A sum of squares for a compass model on an infinite three-leg ladder

Each site has a spin ½ with Pauli matrices X, Y, Z, and a string is a product of these. H is the sum of h over all shifts of the site numbers by multiples of 3. Enclose the ground-state energy per cell, e₀, for
  (a) h = Y₁Y₂ + 2X₁X₄ + 2Z₂Z₃ + X₂X₅ + 2X₃X₆
  (b) h = 2Y₁Y₂ + X₁X₄ − 3Z₂Z₃ − 3X₂X₅ + X₃X₆

Bounds are rounded outwards (lower ones down, upper ones up). Unless stated otherwise, percentages come from the rounded numbers as printed.

(a) Giving each term its own lowest eigenvalue, e₀ ≥ −8. The aim is to write the energy as a constant plus squares A†A, whose means cannot be negative. H is unchanged by shifts. Average the ground state over them, and write ≃ between operators that then have equal means. In A†A, two strings with real coefficients leave a cross term only if they commute, and a relative factor i reverses that. Take
  A₁ = 4 + 3X₃X₆ + 2Z₅Z₆
    A₁² = 29 + 24X₃X₆ + 16Z₅Z₆ ≃ 29 + 24X₃X₆ + 16Z₂Z₃
  A₂ = 3 + Y₁Y₂ + 3X₁X₄
    A₂² = 19 + 6Y₁Y₂ + 18X₁X₄
  A₃ = 4 + Y₁Y₂ + 2Z₂Z₃ + 3X₂X₅
    A₃² = 30 + 8Y₁Y₂ + 16Z₂Z₃ + 24X₂X₅
Let W = 6A₁² + 8A₂² + 3A₃², and compare it with the energy term by term:
operator | coefficient in W | in 72h
Y₁Y₂ | 8·6 + 3·8 = 72 | 72
X₁X₄ | 8·18 = 144 | 144
Z₂Z₃ | 6·16 + 3·16 = 144 | 144
X₂X₅ | 3·24 = 72 | 72
X₃X₆ | 6·24 = 144 | 144
1 | 6·29 + 8·19 + 3·30 = 416 | 0
So 72h ≃ W − 416. As ⟨W⟩ ≥ 0, e₀ ≥ −52/9 ≥ −5.7778.

For an upper bound, take these blocks side by side (unnormalized, with Z = 1 on ↑), repeated every six sites:
  |↑↑⟩ − |↑↓⟩ + |↓↑⟩ − |↓↓⟩ on sites 1 and 4, with ⟨X₁⟩ = 1, ⟨Y₁⟩ = ⟨Y₄⟩ = 0, ⟨X₄⟩ = ⟨X₁X₄⟩ = −1
  2|↑↑⟩ − 3|↑↓⟩ − 3|↓↑⟩ + 2|↓↓⟩ on sites 2 and 3, with ⟨X₂⟩ = ⟨X₃⟩ = −12/13, ⟨Y₂⟩ = 0, ⟨Z₂Z₃⟩ = −5/13
  2|↑↑⟩ + 3|↑↓⟩ + 3|↓↑⟩ + 2|↓↓⟩ on sites 5 and 6, with ⟨X₅⟩ = ⟨X₆⟩ = 12/13, ⟨Y₅⟩ = 0, ⟨Z₅Z₆⟩ = −5/13
A term's mean is the product of its parts' means in the blocks. The terms of h and of its shift by 3 give e₀ ≤ [2·(−1) + 2·(−5/13) + (−12/13)·(12/13) + 2·(−12/13)·(12/13) + 2·(−1) + 2·(−5/13) + (12/13)·(−12/13) + 2·(12/13)·(−12/13)]/2 = −900/169 ≤ −5.3254.

Hence −5.7778 ≤ e₀ ≤ −5.3254, a gap of 8.5% of the trial energy's depth below the spectrum's mean (at 0). A ring of 12 sites gives −5.461 (uncertified). Of the unrounded lower bound's slack in that ring, in shares rounded to add up, the squares in turn hold 53%, 17%, 30%.

(b) Term by term, e₀ ≥ −10. Average as before. Take
  A₁ = 8 + 3Y₄Y₅ − 12Z₅Z₆ + iY₁Z₂X₅ + 2iY₂Z₃X₅ − 7iX₃Z₅Y₆
    A₁†A₁ = 271 + 48Y₄Y₅ − 192Z₅Z₆ + 6Y₁Z₂Y₄Z₅ + 12Y₂Z₃Y₄Z₅ + 42X₃Y₄X₅Y₆ + 24Y₁Z₂Y₅Z₆ + 48Y₂Z₃Y₅Z₆ + 168X₃X₆ − 28Y₂Y₃Y₅Y₆ ≃ 271 + 48Y₁Y₂ − 192Z₂Z₃ + 6Y₁Z₂Y₄Z₅ + 12Y₂Z₃Y₄Z₅ + 42X₃Y₄X₅Y₆ + 24Y₁Z₂Y₅Z₆ + 48Y₂Z₃Y₅Z₆ + 168X₃X₆ − 28Y₂Y₃Y₅Y₆
  A₂ = 4 + 10Y₄Y₅ + iY₁Z₂X₅ + 2iY₂Z₃X₅ + 2iX₃Z₅Y₆ − 9iZ₄Y₅X₇
    A₂†A₂ = 206 + 80Y₄Y₅ + 20Y₁Z₂Y₄Z₅ + 40Y₂Z₃Y₄Z₅ − 40X₃Y₄X₅Y₆ + 180X₄X₇ + 8Y₂Y₃Y₅Y₆ ≃ 206 + 80Y₁Y₂ + 20Y₁Z₂Y₄Z₅ + 40Y₂Z₃Y₄Z₅ − 40X₃Y₄X₅Y₆ + 180X₁X₄ + 8Y₂Y₃Y₅Y₆
  A₃ = 10X₂ − 9X₅ + 2iY₁Z₂ + 4iY₂Z₃ − 2iY₄Z₅ − 2iY₅Z₆
    A₃†A₃ = 209 − 180X₂X₅ + 40Y₁Y₂ − 80Z₂Z₃ + 36Y₄Y₅ − 36Z₅Z₆ − 8Y₁Z₂Y₄Z₅ − 8Y₁Z₂Y₅Z₆ − 16Y₂Z₃Y₄Z₅ − 16Y₂Z₃Y₅Z₆ ≃ 209 − 180X₂X₅ + 76Y₁Y₂ − 116Z₂Z₃ − 8Y₁Z₂Y₄Z₅ − 8Y₁Z₂Y₅Z₆ − 16Y₂Z₃Y₄Z₅ − 16Y₂Z₃Y₅Z₆
Let W = A₁†A₁ + A₂†A₂ + 3A₃†A₃:
operator | in W | in 180h
Y₁Y₂ | 48 + 80 + 3·76 = 356 | 360
X₁X₄ | 180 | 180
Z₂Z₃ | −192 + 3·(−116) = −540 | −540
X₂X₅ | 3·(−180) = −540 | −540
X₃X₆ | 168 | 180
Y₁Z₂Y₄Z₅ | 6 + 20 + 3·(−8) = 2 | 0
Y₂Z₃Y₄Z₅ | 12 + 40 + 3·(−16) = 4 | 0
X₃Y₄X₅Y₆ | 42 − 40 = 2 | 0
Y₁Z₂Y₅Z₆ | 24 + 3·(−8) = 0 | 0
Y₂Z₃Y₅Z₆ | 48 + 3·(−16) = 0 | 0
Y₂Y₃Y₅Y₆ | −28 + 8 = −20 | 0
1 | 271 + 206 + 3·209 = 1104 | 0
So 180h ≃ W − 1104 + 4Y₁Y₂ + 12X₃X₆ − 2Y₁Z₂Y₄Z₅ − 4Y₂Z₃Y₄Z₅ − 2X₃Y₄X₅Y₆ + 20Y₂Y₃Y₅Y₆. As ⟨W⟩ ≥ 0 and no string's mean exceeds 1 in size, e₀ ≥ (−1104 − 4 − 12 − 2 − 4 − 2 − 20)/180 = −287/45 ≥ −6.3778.

For an upper bound, take these blocks side by side, repeated every six sites:
  |↑↑⟩ − |↑↓⟩ + |↓↑⟩ − |↓↓⟩ on sites 1 and 4, with ⟨X₁⟩ = 1, ⟨Y₁⟩ = ⟨Y₄⟩ = 0, ⟨X₄⟩ = ⟨X₁X₄⟩ = −1
  3|↑↑⟩ − 2|↑↓⟩ + 2|↓↑⟩ − 3|↓↓⟩ on sites 2 and 3, with ⟨X₂⟩ = 12/13, ⟨Y₂⟩ = 0, ⟨X₃⟩ = −12/13, ⟨Z₂Z₃⟩ = 5/13
  3|↑↑⟩ + 2|↑↓⟩ + 2|↓↑⟩ + 3|↓↓⟩ on sites 5 and 6, with ⟨X₅⟩ = ⟨X₆⟩ = 12/13, ⟨Y₅⟩ = 0, ⟨Z₅Z₆⟩ = 5/13
The terms of h and of its shift by 3 give e₀ ≤ [−1 − 3·(5/13) − 3·(12/13)·(12/13) + (−12/13)·(12/13) − 1 − 3·(5/13) − 3·(12/13)·(12/13) + (12/13)·(−12/13)]/2 = −940/169 ≤ −5.5621.

Hence −6.3778 ≤ e₀ ≤ −5.5621, a gap of 15% of the trial energy's depth below the spectrum's mean (at 0). A ring of 12 sites gives −5.918. The squares hold 42%, 12%, 15%, and the leftover terms 31%.